Raising a lower bound with cutting planes, one fixed square at a time: one C–O σ bond and two lone pairs of ethynol with its C2–O bond stretched to 2.70 Å

Ethynol (C₂H₂O, SMILES C#CO, with its heavy atoms numbered from the left), with its C2–O bond stretched from 1.30 to 2.70 Å. We keep 6 electrons in 4 atom-centred combinations of RHF/6-31G orbitals, and freeze the other 16. They are 1 = sp(O), 2 = pz(O), 3 = sp(C2→O), 4 = p(O→C2).

Let a_p and b_p remove an up and a down electron from orbital p, and E_pq = a_p†a_q + b_p†b_q. Then H = Σ h_pq E_pq + ½ Σ (pq|rs) (E_pq E_rs − δ_qr E_ps) is defined by these rounded integrals, with h_pq = h_qp and (pq|rs) = (qp|rs) = (rs|pq). Any others are set to zero. That can drop small repulsion integrals, apart from their mean field, which we add to h. With that and the rounding, this H is only a model of the active space. Energies are in millihartree.
h11 = −4095, h22 = −3597, h33 = −1783, h44 = −3544, h13 = −14, h14 = −77, h34 = 27
(11|11) = 888, (11|22) = 749, (11|33) = 239, (11|44) = 728, (22|22) = 796, (22|33) = 234, (22|44) = 698, (33|33) = 665, (33|44) = 258, (44|44) = 759
(12|12) = 124, (14|14) = 118, (24|24) = 39, (34|34) = 5
(11|13) = −3, (11|14) = −9, (11|34) = −21, (22|13) = −2, (22|14) = 3, (22|34) = −20, (33|13) = −5, (33|14) = 31, (33|34) = −10, (44|14) = 18, (44|34) = −20
(12|24) = 7, (13|14) = −6, (14|34) = 3, (23|24) = −2

E₀ is the lowest energy of this finite-basis H for N↑ = 3 up and N↓ = 3 down electrons. Write u_p = a_p†a_p and d_p = b_p†b_p for the occupations. ⟨H⟩ is linear in the moments, the expectation values of normal-ordered products, which make up the reduced density matrices (RDMs). As H is real, we can take the state to be real, so that a product and its adjoint have the same moment. We also average every state over exchanging up and down, so that ⟨d1⟩ = ⟨u1⟩ and so on. Minimizing ⟨H⟩ over all values of the moments that meet a chosen set of necessary conditions is a semidefinite program, and gives a lower bound (the variational 2-RDM method, or bootstrap).

The N-representability conditions that we impose are:
- Sum rules: ⟨(N↑ − 3)X⟩ = ⟨(N↓ − 3)X⟩ = 0, where X is 1, a_p†a_q or b_p†b_q.
- Box bounds: a product of occupations has a moment between 0 and 1, and any other moment is within ±0.5.
- ⟨A†A⟩ ≥ 0 for each single operator A that is a product of one or two creators or annihilators.
- The square O†O has ⟨O†O⟩ ≥ 0 for every real combination O of the operators in a chosen basis, so that their moment matrix ⟨A†B⟩ is positive semidefinite. It has a block for each way of changing N↑ and N↓, up to exchanging them: a†a (with b†b and 1), a†b, aa, ba, a†a†, a†b†, a and a†. Complete blocks give the P (pair), Q (hole pair) and G (particle–hole) conditions. With only two holes, Q alone would already be exact.

This H is small enough to diagonalize, so we do that first. To make a trial state, we take the main kets of the exact lowest state, and optimize and round their amplitudes. This trial state, which we don't normalize, gives an upper bound. In its kets, pq creates the singlet pair a_p†b_q† + a_q†b_p†, and pp creates a_p†b_p†.
ψ = 100|11 22 34⟩ + 26|11 22 33⟩ + 25|11 22 44⟩ − 7|13 22 44⟩ − 3|22 33 44⟩ − 2|11 33 44⟩ − 2|14 22 33⟩
Its energy is U ≈ −12409.927, and its correlation energy, counted from the determinant of its most occupied natural orbitals, is 139. The orbitals hold 1.99, 2.00, 1.00 and 1.00 electrons, each rounded separately. By the gap we mean U minus the lower bound, and by a gain or loss a rise or fall of the lower bound. We also solve with complete blocks beforehand, and use that bound and E₀ to judge our progress and decide when to stop.

We start with the operators that come nearest to annihilating ψ, those whose ⟨A†A⟩ in ψ is under 0.7 times its average over all states with this number and spin:
Block a†a: a1†a2, a1†a3, a1†a4, a2†a1, a2†a3, a2†a4, u3, u4, b1†b2, b1†b3, b1†b4, b2†b1, b2†b3, b2†b4, d3, d4
Block a†b: all but a3†b1, a3†b2, a3†b3, a4†b1, a4†b2 and a4†b4
Block aa: a4a3
Block ba: b3a3, b4a4
Block a†b†: all but a3†b4† and a4†b3†
Block a: a3, a4
Block a†: a1†, a2†
The bound is then −12550.2.

Instead of enlarging the basis, we now add cutting planes: single conditions ⟨O†O⟩ ≥ 0, in which O has up to 3 terms with fixed coefficients. The most violated cut on a few operators is the lowest eigenvector of their moment matrix at the minimizer. We also try 1 − θ times that matrix plus θ times the trial state's, which favours an O that nearly annihilates ψ. The eigenvectors are scaled and rounded to integers.

If the square averages to −v at the minimizer and to s in ψ, then moving the minimizer a fraction v/(v + s) of the way to ψ satisfies the cut. So its gain has the ceiling gap × v/(v + s). At each step we search all the operators, in the basis or not, for small sets that give a violated cut, and shortlist up to ten by cheap estimates that use ψ. We make their cuts for θ = 0, 0.5, 0.8 and 0.95, and discard any that the minimizer satisfies. We try the rest by solving again, and keep the best. Those that we show or work through are picked afterwards: the winner, and a random sample that favours cuts from the same set. Choices are made before rounding, and ties or very near ties are broken arbitrarily. Gains, losses and computed bounds follow from the rounded gaps, so a very small gain or loss shows as zero. Moments, matrix entries, weights and other diagnostics are each rounded from unrounded values, so they can disagree in the last digits, or show as zero when small. Numbers are computed in floating point unless they are called proved. Proved bounds are rounded outwards, and the windows between them come from the printed numbers, as do percentages. By the minimizer we mean the optimal moments, taken near their analytic centre if they aren't unique.

The dual solution is a certificate: it writes ⟨H⟩ as the bound plus nonnegative terms, such as weighted squares. A term's slack is its value in ψ, so the slacks add up to the gap and show where the bound, or ψ, falls short. In a tight certificate, an operator's square can therefore have a large weight only if the operator nearly annihilates ψ. A certificate's split into squares isn't unique, so squares that we quote in different places can come from different splits.

Step 1. The gap is 140.3. We try 30 cuts, and show 7.
Terms with most slack, taking at most one from each block: 221(0.5 − ⟨u1a3†a4⟩) has 58; the square of a3†b3† + 0.77 a4†b4† + 0.15 a1†b4† + 0.15 a4†b1† + … with weight 279 has 29; 40(0.5 − ⟨d4a3†a4⟩) has 15.
The minimizer has ⟨a3†b4†b3a4⟩ = −0.5 (0.47 in ψ; coefficient 10 in ⟨H⟩, counting every term with this moment) and ⟨a3†a4⟩ = 0.50 (0.24 in ψ; coefficient 108 in ⟨H⟩). For A = a3†b3†, B = a3†b4† and C = a4†b3†,
⟨A†A⟩ = 1 − 2⟨u3⟩ + ⟨u3d3⟩ = 0.00
⟨A†B⟩ = −⟨a3†a4⟩ + ⟨d3a3†a4⟩ = −0.50, ⟨B†B⟩ = 1 − ⟨u3⟩ − ⟨u4⟩ + ⟨u3d4⟩ = 0.39
⟨A†C⟩ = −⟨a3†a4⟩ + ⟨d3a3†a4⟩ = −0.50, ⟨B†C⟩ = ⟨a3†b4†b3a4⟩ = −0.5, ⟨C†C⟩ = 1 − ⟨u3⟩ − ⟨u4⟩ + ⟨u3d4⟩ = 0.39
In ψ, these entries are 0.029; −0.117, 0.47; −0.117, 0.47, 0.47.
θ | O | ⟨O†O⟩ | in ψ | ceiling | gain
0 | A + B + C | −2.2 | 1.4 | 86 | 11.2
0.5 | 2A + B + C | −4.2 | 1.1 | 111 | 20.7
0.8 | 4A + B + C | −8.2 | 0.47 | 133 | 20.7
0.95 | 6A + B + C | −12 | 0.1 | 139 | 20.7
0 | 2 b1†b4 − a3†a1 + a3†a4 | −3.0 | 0.91 | 108 | 9.1
0.8 | 2 a1†b3 − 2 a3†b4 − a4†b4 | −3.2 | 0.11 | 136 | 9.1
0.5 | 2 a1†b1† − a4†b3† | −1.6 | 0.41 | 112 | 9.6
We keep the square of 2 a3†b3† + a3†b4† + a4†b3†. To see why a3†b3† and a4†b3† go together, note that a3†b3†|11 22 44⟩ = −a4†b3†|11 22 34⟩. These kets have amplitudes 25 and 100 in ψ, so they cancel in a3†b3† + 0.25 a4†b3†. Its square averages to 0 in ψ, against 0.029 for a3†b3† alone.

Step 2. The gap is 119.6. We try 21 cuts, and show 7.
Slack in each block or other part of the certificate, leaving out any that rounds to zero: box bounds 82, a†a 5, a†b† 28, cuts 5.
The minimizer has ⟨a1†b1†b4a3⟩ = 0.5 (0.01 in ψ; coefficient −24 in ⟨H⟩). For A = a1†b1† and B = a3†b4†,
⟨A†A⟩ = 1 − 2⟨u1⟩ + ⟨u1d1⟩ = 0
⟨A†B⟩ = ⟨a1†b1†b4a3⟩ = 0.5, ⟨B†B⟩ = 1 − ⟨u3⟩ − ⟨u4⟩ + ⟨u3d4⟩ = 0.44
In ψ, these entries are 0.00; 0.014, 0.47.
θ | O | ⟨O†O⟩ | in ψ | ceiling | gain
0 | 2A − B | −1.6 | 0.41 | 95 | 9.3
0.8 | 4A − B | −3.6 | 0.36 | 109 | 10.7
0.95 | 10A − B | −10 | 0.2 | 117 | 11.5
0.5 | 3 a1†a3 − 2 b4†b1 − b3†b1 | −5.6 | 1.4 | 96 | 11.2
0 | 2 a4†a1 − 2 b1†b3 + a3†a1 | −3.7 | 1.5 | 85 | 10.9
0.5 | 3 b1†b4 − 2 a3†a1 − a4†a1 | −5.5 | 1.4 | 95 | 11.0
0.8 | 2 a1†b1† + 2 a2†b2† − a3†b4† | −3.6 | 0.38 | 108 | 7.1
We keep the square of 10 a1†b1† − a3†b4†. Since a1†b1† puts an electron into the nearly full sp(O), it nearly annihilates ψ, and its square averages to only 0.0004 there.

Step 3. The gap is 108.1. We try 22 cuts, and show 6.
The minimizer has ⟨a1†b4†b3a4⟩ = −0.5 (−0.01 in ψ; coefficient 12 in ⟨H⟩) and ⟨a3†a4⟩ = 0.5 (0.24 in ψ; coefficient 108 in ⟨H⟩). For A = a1†b4†, B = a4†b3† and C = a4†b4†,
⟨A†A⟩ = 1 − ⟨u1⟩ − ⟨u4⟩ + ⟨u1d4⟩ = 0.00
⟨A†B⟩ = ⟨a1†b4†b3a4⟩ = −0.5, ⟨B†B⟩ = 1 − ⟨u3⟩ − ⟨u4⟩ + ⟨u3d4⟩ = 0.44
⟨A†C⟩ = −⟨a1†a4⟩ + ⟨d4a1†a4⟩ = 0, ⟨B†C⟩ = −⟨a3†a4⟩ + ⟨d4a3†a4⟩ = −0.35, ⟨C†C⟩ = 1 − 2⟨u4⟩ + ⟨u4d4⟩ = 0
In ψ, these entries are 0.00; −0.01, 0.467; 0.002, −0.12, 0.032.
θ | O | ⟨O†O⟩ | in ψ | ceiling | gain
0 | A + B + C | −1.3 | 0.24 | 91 | 6.4
0.8 | 2A + 2C + B | −3.0 | 0.09 | 105 | 7.7
0.95 | 3C + 2A + B | −3.7 | 0.02 | 108 | 9.3
0.5 | a1†b3 + a4†b3 − a4†b4 | −1.3 | 0.24 | 91 | 6.3
0.95 | 6 a1†b4† − 6 a2†b2† + a4†b3† | −11 | 0.3 | 105 | 7.6
0.95 | 3 a4†b4† + 2 a4†b1† + a3†b4† | −3.7 | 0.02 | 108 | 9.3
We keep the square of 3 a4†b4† + 2 a1†b4† + a4†b3†. Note that a4†b4†|11 22 33⟩ = −a4†b3†|11 22 34⟩. These kets have amplitudes 26 and 100 in ψ, so they cancel in a4†b4† + 0.26 a4†b3†. Its square averages to 0 in ψ, against 0.032 for a4†b4† alone.

Step 4. The gap is 98.8. We try 22 cuts, and show 5.
Terms with most slack: the square of a3†b3† + 0.76 a4†b4† + 0.09 a1†b3† + 0.09 a3†b1† + … with weight 273 has 27; 86(0.5 − ⟨u1a3†a4⟩) has 23; 68(0.5 − ⟨a3†a4⟩) has 18.
The minimizer has ⟨d3a3†a4⟩ = 0.26 (0.12 in ψ; coefficient −40 in ⟨H⟩) and ⟨d4a3†a4⟩ = 0.24 (0.12 in ψ; coefficient −80 in ⟨H⟩). For A = b3a3, B = b4a3 and C = b4a4,
⟨A†A⟩ = ⟨u3d3⟩ = 0.005
⟨A†B⟩ = ⟨d3a3†a4⟩ = 0.26, ⟨B†B⟩ = ⟨u3d4⟩ = 0.50
⟨A†C⟩ = ⟨a3†b3†b4a4⟩ = 0, ⟨B†C⟩ = ⟨d4a3†a4⟩ = 0.243, ⟨C†C⟩ = ⟨u4d4⟩ = 0.08
In ψ, these entries are 0.0325; 0.1207, 0.47; 0.0303, 0.116, 0.0344.
θ | O | ⟨O†O⟩ | in ψ | ceiling | gain
0 | 2A − B + C | −0.93 | 0.041 | 95 | 25.8
0.95 | 3A − B + C | −1.4 | 0.02 | 97 | 41.6
0.8 | 5 a2†b4 + 2 a3†b2 + a4†b2 | −8.9 | 1.4 | 85 | 3.4
0.95 | 4 a3†b3† + a3†b4† | −1.5 | 0 | 99 | 7.8
0.95 | 4 a3†b3† + a4†b3† | −1.5 | 0 | 99 | 7.8
We keep the square of 3 b3a3 − b4a3 + b4a4. Note that b3a3|11 22 33⟩ = b4a3|11 22 34⟩. These kets have amplitudes 26 and 100 in ψ, so they cancel in b3a3 − 0.26 b4a3. Its square averages to 0.0015 in ψ, against 0.033 for b3a3 alone.

Step 5. The gap is 57.2. We try 15 cuts, and show 7.
Terms with most slack: the square of a3†b3† + 0.5 a3†b4† + 0.5 a4†b3† with weight 98 has 26; the square of a3†b3† + 0.24 a1†b1† + 0.22 a1†b4† + 0.22 a4†b1† + … with weight 288 has 11.
The minimizer has ⟨a3†a4⟩ = 0.43 (0.24 in ψ; coefficient 108 in ⟨H⟩) and ⟨u3⟩ = 0.537 (0.502 in ψ). For A = a3†b3† and B = a3†b4†,
⟨A†A⟩ = 1 − 2⟨u3⟩ + ⟨u3d3⟩ = 0.00
⟨A†B⟩ = −⟨a3†a4⟩ + ⟨d3a3†a4⟩ = −0.167, ⟨B†B⟩ = 1 − ⟨u3⟩ − ⟨u4⟩ + ⟨u3d4⟩ = 0.17
In ψ, these entries are 0.02918; −0.1167, 0.467.
θ | O | ⟨O†O⟩ | in ψ | ceiling | gain
0 | 2A + B | −0.50 | 0.12 | 46 | 19.6
0.5 | 3A + B | −0.83 | 0.029 | 55 | 21.3
0.95 | 4A + B | −1.2 | 0 | 57 | 21.3
0.5 | 2 a2†b3 + 2 a4†b2 + a3†b2 | −5.0 | 1.5 | 44 | 4.9
0 | 3 a3†b2 + 2 a2†b4 + 2 a4†b2 | −8.6 | 3.5 | 41 | 5.1
0 | a1†b4† + a3†b4† − a4†b3† | −1.6 | <0.01 | 57 | 8.3
0 | 2 a3†b3† + a4†b3† | −0.50 | 0.12 | 46 | 19.6
We keep the square of 4 a3†b3† + a3†b4†. Note that a3†b3†|11 22 44⟩ = −a3†b4†|11 22 34⟩. These kets have amplitudes 25 and 100 in ψ, so they cancel in a3†b3† + 0.25 a3†b4†. Its square averages to 0 in ψ, against 0.029 for a3†b3† alone.

Step 6. The gap is 35.9. We try 32 cuts, and show 7.
Terms with most slack: the square of a1†a4 − b1†b4 + 0.6 u4 − 0.6 d4 + … with weight 77 has 14; the square of a3†b3† + 0.5 a3†b4† + 0.5 a4†b3† with weight 20 has 5.
The minimizer has ⟨a1†b4†b3a4⟩ = 0.5 (−0.01 in ψ; coefficient 12 in ⟨H⟩) and ⟨a2†b2†b4a3⟩ = 0.5 (0.01 in ψ; coefficient −8 in ⟨H⟩). For A = a1†b4†, B = a2†b2† and C = a4†b3†,
⟨A†A⟩ = 1 − ⟨u1⟩ − ⟨u4⟩ + ⟨u1d4⟩ = 0.01
⟨A†B⟩ = ⟨a1†b4†b2a2⟩ = 0.00, ⟨B†B⟩ = 1 − 2⟨u2⟩ + ⟨u2d2⟩ = 0
⟨A†C⟩ = ⟨a1†b4†b3a4⟩ = 0.5, ⟨B†C⟩ = ⟨a2†b2†b4a3⟩ = 0.5, ⟨C†C⟩ = 1 − ⟨u3⟩ − ⟨u4⟩ + ⟨u3d4⟩ = 0.10
In ψ, these entries are 0.00; 0.00, 0.00; −0.01, 0.01, 0.47.
θ | O | ⟨O†O⟩ | in ψ | ceiling | gain
0 | A + B − C | −1.9 | 0.47 | 28.8 | 7.5
0.8 | 2A + 2B − C | −3.9 | 0.47 | 32 | 7.7
0.95 | 8B + 4A − C | −12 | 0.4 | 35 | 5.9
0 | a1†b3 − a4†b3 + a4†b4 | −1.6 | 0.27 | 31 | 9.7
0.95 | 3 a4†b4† − 2 a1†b4† + a4†b3† | −3.9 | 0.03 | 36 | 15.2
0.8 | 3 a2†b2† − a3†b4† | −2.9 | 0.41 | 31 | 3.9
0 | a3†b4† − a4†b1† + a4†b4† | −1.7 | 0.27 | 31 | 9.9
We keep the square of 3 a4†b4† − 2 a1†b4† + a4†b3†. Since a1†b4† puts an electron into the nearly full sp(O), it nearly annihilates ψ, and its square averages to only 0.0002 there.

Step 7. The gap is 20.65. We try 19 cuts, and show 7.
Slack by part: box bounds 3.9, a†a 5.6, cuts 6.4, a†b† 4.8.
Terms with most slack: the square of a3†b3† + 0.5 a3†b4† + 0.5 a4†b3† with weight 20 has 5; the square of a3†b3† + a4†b4† + 0.81 a1†b4† + 0.81 a4†b1† + … with weight 27 has 5.
The minimizer has ⟨a2†b2†b4a3⟩ = 0.5 (0.01 in ψ; coefficient −8 in ⟨H⟩) and ⟨a3†b4†b3a4⟩ = −0.20 (0.47 in ψ; coefficient 10 in ⟨H⟩). For A = a2†b2†, B = a3†b4† and C = a4†b3†,
⟨A†A⟩ = 1 − 2⟨u2⟩ + ⟨u2d2⟩ = 0
⟨A†B⟩ = ⟨a2†b2†b4a3⟩ = 0.5, ⟨B†B⟩ = 1 − ⟨u3⟩ − ⟨u4⟩ + ⟨u3d4⟩ = 0.46
⟨A†C⟩ = ⟨a2†b2†b4a3⟩ = 0.5, ⟨B†C⟩ = ⟨a3†b4†b3a4⟩ = −0.20, ⟨C†C⟩ = 1 − ⟨u3⟩ − ⟨u4⟩ + ⟨u3d4⟩ = 0.46
In ψ, these entries are 0.0002; 0.009, 0.47; 0.01, 0.47, 0.47.
θ | O | ⟨O†O⟩ | in ψ | ceiling | gain
0 | 2A − B − C | −3.5 | 1.8 | 13.6 | 3.49
0.5 | 3A − B − C | −5.5 | 1.8 | 15.6 | 3.66
0.8 | 6A − B − C | −11 | 1.7 | 17.9 | 3.83
0.95 | 20A − B − C | −39 | 1.2 | 20.0 | 3.95
0.95 | 12 b2†b4 − a3†a2 | −7.3 | 0.30 | 19.8 | 1.76
0.95 | 11 a2†b2† − a3†b4† | −11 | 0.3 | 20.1 | 3.84
0.95 | 11 a2†b2† − a4†b3† | −11 | 0.3 | 20.1 | 3.84
We keep the square of 20 a2†b2† − a3†b4† − a4†b3†.

Step 8. The gap is 16.70. We try 17 cuts, and show 4.
The minimizer has ⟨u2a1†a4⟩ = 0.08 (0.03 in ψ; coefficient −16 in ⟨H⟩) and ⟨u1u2⟩ = 0.96 (1.00 in ψ). For A = a1†a2† and B = a2†a4†,
⟨A†A⟩ = 1 − ⟨u1⟩ − ⟨u2⟩ + ⟨u1u2⟩ = 0
⟨A†B⟩ = ⟨a1†a4⟩ − ⟨u2a1†a4⟩ = −0.0153, ⟨B†B⟩ = 1 − ⟨u2⟩ − ⟨u4⟩ + ⟨u2u4⟩ = 0
In ψ, these entries are 0; 0, 0.
θ | O | ⟨O†O⟩ | in ψ | ceiling | gain
0 | A + B | −0.031 | 0 | 16.7 | 3.20
0 | 3 a4†b3 + a3†b3 − a4†b4 | −0.41 | 0.70 | 6.2 | 1.68
0.95 | 15 a4†b4† + 2 a3†b4† + 2 a4†b3† | −7.3 | <0.01 | 16.7 | 7.72
0.95 | 4 a4†b4† + a4†b3† | −0.17 | 0.001 | 16.6 | 3.13
We keep the square of 15 a4†b4† + 2 a3†b4† + 2 a4†b3†. Note that a4†b4†|11 22 33⟩ = −a3†b4†|11 22 34⟩. These kets have amplitudes 26 and 100 in ψ, so they cancel in a4†b4† + 0.26 a3†b4†. Its square averages to 0 in ψ, against 0.032 for a4†b4† alone.

Step 9. The gap is 8.98. We try 18 cuts, and show 7.
The minimizer has ⟨u2a1†a3⟩ = 0.11 (0.00 in ψ; coefficient −8 in ⟨H⟩) and ⟨u2⟩ = 0.95 (1.00 in ψ). For A = b1†b2, B = b3†b2 and C = b4†b2,
⟨A†A⟩ = ⟨u2⟩ − ⟨u1u2⟩ = 0.013
⟨A†B⟩ = −⟨u2a1†a3⟩ = −0.113, ⟨B†B⟩ = ⟨u2⟩ − ⟨u2u3⟩ = 0.54
⟨A†C⟩ = −⟨u2a1†a4⟩ = −0.083, ⟨B†C⟩ = −⟨u2a3†a4⟩ = −0.376, ⟨C†C⟩ = ⟨u2⟩ − ⟨u2u4⟩ = 0.39
In ψ, these entries are 0.0029; −0.00215, 0.498; −0.0305, −0.2374, 0.499.
θ | O | ⟨O†O⟩ | in ψ | ceiling | gain
0 | 2A + B + C | −0.55 | 0.40 | 5.2 | 1.28
0.5 | 3A + B + C | −0.88 | 0.35 | 6.4 | 2.25
0.8 | 6A + B + C | −1.7 | 0.23 | 7.9 | 4.63
0.95 | 27A + 3C + 2B | −15 | 0.6 | 8.6 | 6.28
0.8 | 7 a1†b2 + a3†b2 + a4†b2 | −1.4 | 0.21 | 7.8 | 4.82
0.95 | 2 a1†a4† + 2 a3†a4† − a1†a3† | −0.24 | 0 | 9.0 | 2.74
0.95 | 29 a1† + 3 a4† + 2 a3† | −10 | 0.5 | 8.6 | 5.21
We keep the square of 27 b1†b2 + 3 b4†b2 + 2 b3†b2.

Step 10. The gap is 2.696. We try 22 cuts, and show 8.
The minimizer has ⟨u2d2⟩ = 0.987 (1.000 in ψ). For A = a2†b2† and B = a3†b4†,
⟨A†A⟩ = 1 − 2⟨u2⟩ + ⟨u2d2⟩ = 0
⟨A†B⟩ = ⟨a2†b2†b4a3⟩ = 0.0246, ⟨B†B⟩ = 1 − ⟨u3⟩ − ⟨u4⟩ + ⟨u3d4⟩ = 0.49
In ψ, these entries are 0.000187; 0.0093, 0.467.
θ | O | ⟨O†O⟩ | in ψ | ceiling | gain
0 | 16A − B | −0.30 | 0.22 | 1.56 | 0.074
0.5 | 23A − B | −0.64 | 0.14 | 2.21 | 0.112
0.8 | 32A − B | −1.1 | 0.06 | 2.56 | 0.135
0.95 | 40A − B | −1.5 | 0.02 | 2.66 | 0.148
0.5 | 21 a1†b1† − a3†b4† | −0.50 | 0.064 | 2.39 | 0.263
0 | 16 a1†b1† − a4†b3† | −0.28 | 0.13 | 1.84 | 0.201
0.8 | 32 a2†b2† − a4†b3† | −1.1 | 0.06 | 2.56 | 0.135
0.8 | 23 a1† + 2 a4† + a3† | −0.59 | 0.17 | 2.09 | 0.119
We keep the square of 21 a1†b1† − a3†b4†.

Step 11. The gap is 2.433. We try 21 cuts, and show 8.
Terms with most slack: the square of a1†a3 + b1†b3 + 0.64 a1†a4 + 0.64 b1†b4 + … with weight 47 has 0.8; the square of a1†b1† + 0.36 a4†b4† + 0.33 a1†b4† + 0.33 a4†b1† + … with weight 215 has 0.6; the square of b1†b2 + 0.11 b4†b2 + 0.07 b3†b2 with weight 555 has 0.43.
The minimizer has ⟨u2⟩ = 0.994 (1.000 in ψ) and ⟨d2a1†a3⟩ = 0.023 (0.002 in ψ; coefficient −8 in ⟨H⟩). For A = a1†b2, B = a4†b2 and C = a3†b2,
⟨A†A⟩ = ⟨u2⟩ − ⟨u1d2⟩ = 0.00326
⟨A†B⟩ = −⟨d2a1†a4⟩ = −0.0345, ⟨B†B⟩ = ⟨u2⟩ − ⟨u2d4⟩ = 0.49
⟨A†C⟩ = −⟨d2a1†a3⟩ = −0.0228, ⟨B†C⟩ = −⟨d2a3†a4⟩ = −0.14, ⟨C†C⟩ = ⟨u2⟩ − ⟨u2d3⟩ = 0.49
In ψ, these entries are 0.00289; −0.03053, 0.499; −0.00215, −0.2374, 0.498.
θ | O | ⟨O†O⟩ | in ψ | ceiling | gain
0 | 30A + 3B + 2C | −1.3 | 0.48 | 1.78 | 0.160
0.5 | 31A + 3B + 2C | −1.4 | 0.47 | 1.82 | 0.177
0.8 | 23A + 2B + C | −0.61 | 0.17 | 1.90 | 0.082
0 | 10 a2†b3 + 6 a1†b2 + a4†b2 | −0.29 | 0.15 | 1.60 | 0.112
0.5 | a1†b3† − a3†b4† + a4†b3† | −0.093 | 0.0023 | 2.37 | 0.000
0 | 16 a2†b2† − a3†b4† | −0.30 | 0.22 | 1.40 | 0.076
0.95 | 40 a2†b2† − a4†b3† | −1.5 | 0.02 | 2.40 | 0.149
0.5 | 31 a1† + 3 a4† + 2 a3† | −1.4 | 0.47 | 1.82 | 0.177
We keep the square of 31 a1†b2 + 3 a4†b2 + 2 a3†b2.

Steps 12 to 25, showing only what we keep:
step | gap | θ | O | ⟨O†O⟩ | in ψ | ceiling | gain
12 | 2.256 | 0.8 | 28 a1†b4† + a3†b4† | −1.3 | 0.09 | 2.11 | 0.278
13 | 1.978 | 0 | a1†a2† + a2†a4† | −0.0073 | 0 | 1.98 | 0.217
14 | 1.761 | 0.8 | 23 a2†b3 + 5 a1†b2 + a4†b2 | −0.86 | 0.085 | 1.60 | 0.150
15 | 1.611 | 0.5 | 3 a4†b3 − 2 a3†b4 + a3†b3 | −0.087 | 0.054 | 0.99 | 0.158
16 | 1.453 | 0 | 4 a4†b4† + a3†b4† | −0.021 | 0.0007 | 1.41 | 0.090
17 | 1.363 | 0.95 | 13 a4†b3 − 10 a1†b4 − 4 a4†b4 | −1.9 | 0.06 | 1.32 | 0.254
18 | 1.109 | 0.95 | 12 a1†b4† + 11 a3†b3† + 3 a4†b3† | −1.6 | <0.01 | 1.11 | 0.241
19 | 0.868 | 0.5 | 5 a1†b4 + 3 a3†b4 + a4†b4 | −0.061 | 0.0077 | 0.77 | 0.125
20 | 0.743 | 0.5 | 24 a1† + 2 a4† + a3† | −0.16 | 0.18 | 0.35 | 0.049
21 | 0.694 | 0 | 40 a2†b2† − a3†b4† | −0.22 | 0.019 | 0.64 | 0.010
22 | 0.684 | 0 | 3 a1†b3 + a3†b3 + a4†b4 | −0.045 | 0.0021 | 0.65 | 0.034
23 | 0.650 | 0 | 30 a1†b3 + 6 a3†b3 + 5 a4†b4 | −1.3 | 0.19 | 0.57 | 0.060
24 | 0.590 | 0 | 14 a1†b3† + a4†b3† | −0.033 | 0.0002 | 0.59 | 0.012
25 | 0.578 | 0.5 | 7 a4†b3 − 6 a1†b4 − 2 a4†b4 | −0.069 | 0.045 | 0.35 | 0.046

With 25 cuts, the bound is −12410.459 and the gap is 0.532. We stop here to keep the program small. These are the cuts' weights in the final certificate, and what each is now worth:
step | gain when added | weight now | loss if removed now
1 | 20.7 | 0 | 0.000
2 | 11.5 | 0 | 0.000
3 | 9.3 | 0 | 0.000
4 | 41.6 | 0 | 0.000
5 | 21.3 | 27 | 14.54
6 | 15.2 | 0 | 0.000
7 | 3.95 | 0 | 0.000
8 | 7.72 | 1.7 | 6.53
9 | 6.28 | 0 | 0.000
10 | 0.263 | 0.57 | 0.231
11 | 0.177 | 0.087 | 0.017
12 | 0.278 | 1.0 | 0.636
13 | 0.217 | 72 | 0.491
14 | 0.150 | 0 | 0.000
15 | 0.158 | 0.68 | 0.030
16 | 0.090 | 0 | 0.000
17 | 0.254 | 0 | 0.000
18 | 0.241 | 0.39 | 0.308
19 | 0.125 | 3.5 | 0.201
20 | 0.049 | 0.61 | 0.052
21 | 0.010 | 0.10 | 0.006
22 | 0.034 | 0 | 0.000
23 | 0.060 | 0.054 | 0.068
24 | 0.012 | 0.78 | 0.035
25 | 0.046 | 0.79 | 0.046
Putting the cuts' terms into the basis instead (13 more operators), so that the solver can choose the coefficients, leaves a gap of 0.009.

Completing every block, which gives all of P, Q and G, would leave a gap of 0.009. Adding the T1 and T2 conditions as well, ⟨O†O + OO†⟩ ≥ 0 for every cubic O, would leave 0.009.

The sum-of-squares certificate for the conditions that we chose, rounded to rational numbers and verified in exact arithmetic, proves E₀ ≥ −12410.459.

With the trial state, we have proved −12410.459 ≤ E₀ ≤ −12409.926, a window of 0.533, or 0.38% of ψ's correlation energy. Our earlier diagonalization gave E₀ ≈ −12409.936, so the lower bound is off by 0.523 and the upper by 0.010.